Intermediate Hamiltonians for a sum of two powers

In the continuum in three dimensions, H = −∇² + V(r) (ħ = 1, mass ½), with V(r) = r³ + 15√r. Bound the lowest level E with ℓ = 0 and with ℓ = 1, by splitting off a solvable harmonic Hamiltonian H₀ and projecting the rest on N functions. Errors, in brackets, are relative to the kinetic energy.

Bounds are rounded outwards (lower ones down, upper ones up). Errors come from the printed numbers.

Write H = H₀ + W with W > 0. By Cauchy–Schwarz, W ≥ Σ|i⟩(B⁻¹)ᵢⱼ⟨j| for any N functions, where Bᵢⱼ = ⟨i|1/W|j⟩. Bazley takes H₀'s lowest eigenstates, so the levels are bounded below by those of an N×N matrix, but capped at the first level of H₀ that is left out. Ritz's upper bound uses ⟨i|W|j⟩ in place of B⁻¹. Integrals and eigenvalues are enclosed in interval arithmetic, and errors are measured from the middle of a validated node count's interval. The tables give that matrix's lowest eigenvalue, the cap, and the resulting bounds.

For ℓ = 0, 16.65276 < E < 16.65277, with a kinetic energy near 3.89, and the next level is between 25.5706 and 25.5707, with a kinetic energy near 7.56. The base potential 4r² leaves W = 15√r − 4r² + r³. H₀'s levels begin 6, 14 and 22, and its first two reduced radial functions are r e^(−r²) and (1 − 4r²/3)r e^(−r²). In the first, ⟨1/W⟩ ≈ 0.0943513, whose inverse 10.5987 replaces ⟨W⟩ ≈ 10.8787. For N = 2, with normalized functions, B ≈ [[0.0943513, 0.0114866], [0.0114866, 0.0898079]] and B⁻¹ ≈ [[10.7663, −1.37703], [−1.37703, 11.3110]].
N | matrix's lowest | cap | lower | Ritz | lower, next level
1 | 16.5987 | 14 | 14.00 (68%) | 16.88 (5.8%) | 14.0 (153%)
2 | 16.5499 | 22 | 16.54 (2.9%) | 16.718 (1.7%) | 22.00 (47%)
3 | 16.57697 | 30 | 16.576 (2.0%) | 16.678 (0.65%) | 25.474 (1.3%)
4 | 16.6006 | 38 | 16.600 (1.4%) | 16.664 (0.29%) | 25.492 (1.0%)
6 | 16.6257 | 54 | 16.625 (0.71%) | 16.6561 (0.086%) | 25.530 (0.54%)
The cap sets the lower bound on E at N = 1.

Lowering the base to 4r² − 12 makes W more nearly constant, but lowers the caps. In its lowest state, ⟨1/W⟩ ≈ 0.04392447, whose inverse 22.7664 replaces ⟨W⟩ ≈ 22.8787. For N = 2, with normalized functions, B ≈ [[0.04392446926, 0.002372437377], [0.002372437377, 0.04271027675]] and B⁻¹ ≈ [[22.83486284, −1.268413277], [−1.268413277, 23.48402556]].
N | matrix's lowest | cap | lower | Ritz | lower, next level
1 | 16.766 | 2 | 2.0 (377%) | 16.88 (5.8%) | 2.0 (312%)
2 | 16.6526853 | 10 | 10.00 (171%) | 16.718 (1.7%) | 10.0 (206%)
3 | 16.6398 | 18 | 16.639 (0.35%) | 16.678 (0.65%) | 18.00 (100%)
4 | 16.6407 | 26 | 16.640 (0.33%) | 16.664 (0.29%) | 25.557 (0.18%)
6 | 16.64536 | 42 | 16.6453 (0.19%) | 16.6561 (0.086%) | 25.560 (0.14%)
The cap sets the lower bound on E at N = 1 and 2.
The lowered base gives the better lower bound on E at N = 3, 4 and 6.

For ℓ = 1, 21.764859 < E < 21.764860, with a kinetic energy near 5.69, and the next level is between 30.10712 and 30.10713, with a kinetic energy near 9.63. With the base 4r², H₀'s levels begin 10, 18 and 26, and its first two reduced radial functions are r²e^(−r²) and (1 − 4r²/5)r²e^(−r²). In the first, ⟨1/W⟩ ≈ 0.0849725, whose inverse 11.76851 replaces ⟨W⟩ ≈ 11.8567. For N = 2, with normalized functions, B ≈ [[0.08497252, 0.005839272], [0.005839272, 0.08352499]] and B⁻¹ ≈ [[11.82532, −0.8267139], [−0.8267139, 12.03026]].
N | matrix's lowest | cap | lower | Ritz | lower, next level
1 | 21.76851 | 18 | 18.00 (66%) | 21.857 (1.6%) | 18.0 (126%)
2 | 21.7429 | 26 | 21.742 (0.40%) | 21.787 (0.39%) | 26.00 (43%)
3 | 21.748996 | 34 | 21.748 (0.30%) | 21.7730 (0.14%) | 30.075 (0.33%)
4 | 21.75531 | 42 | 21.7553 (0.17%) | 21.7680 (0.055%) | 30.081 (0.27%)
6 | 21.76109 | 58 | 21.7610 (0.068%) | 21.76556 (0.012%) | 30.096 (0.12%)
The cap sets the lower bound on E at N = 1.

Lowering the base to 4r² − 12 makes W more nearly constant, but lowers the caps. In its lowest state, ⟨1/W⟩ ≈ 0.0419874, whose inverse 23.8167 replaces ⟨W⟩ ≈ 23.8567. For N = 2, with normalized functions, B ≈ [[0.041987382, 0.0013804835], [0.0013804835, 0.041539030]] and B⁻¹ ≈ [[23.84273, −0.7923752], [−0.7923752, 24.10008]].
N | matrix's lowest | cap | lower | Ritz | lower, next level
1 | 21.8167 | 6 | 6.0 (277%) | 21.857 (1.6%) | 6.0 (250%)
2 | 21.76738 | 14 | 14.00 (136%) | 21.787 (0.39%) | 14.0 (167%)
3 | 21.76243 | 22 | 21.7624 (0.043%) | 21.7730 (0.14%) | 22.00 (84%)
4 | 21.76249 | 30 | 21.7624 (0.043%) | 21.7680 (0.055%) | 30.00 (1.1%)
6 | 21.76367 | 46 | 21.7636 (0.022%) | 21.76556 (0.012%) | 30.1040 (0.032%)
The cap sets the lower bound on E at N = 1 and 2.
The lowered base gives the better lower bound on E at N = 3, 4 and 6.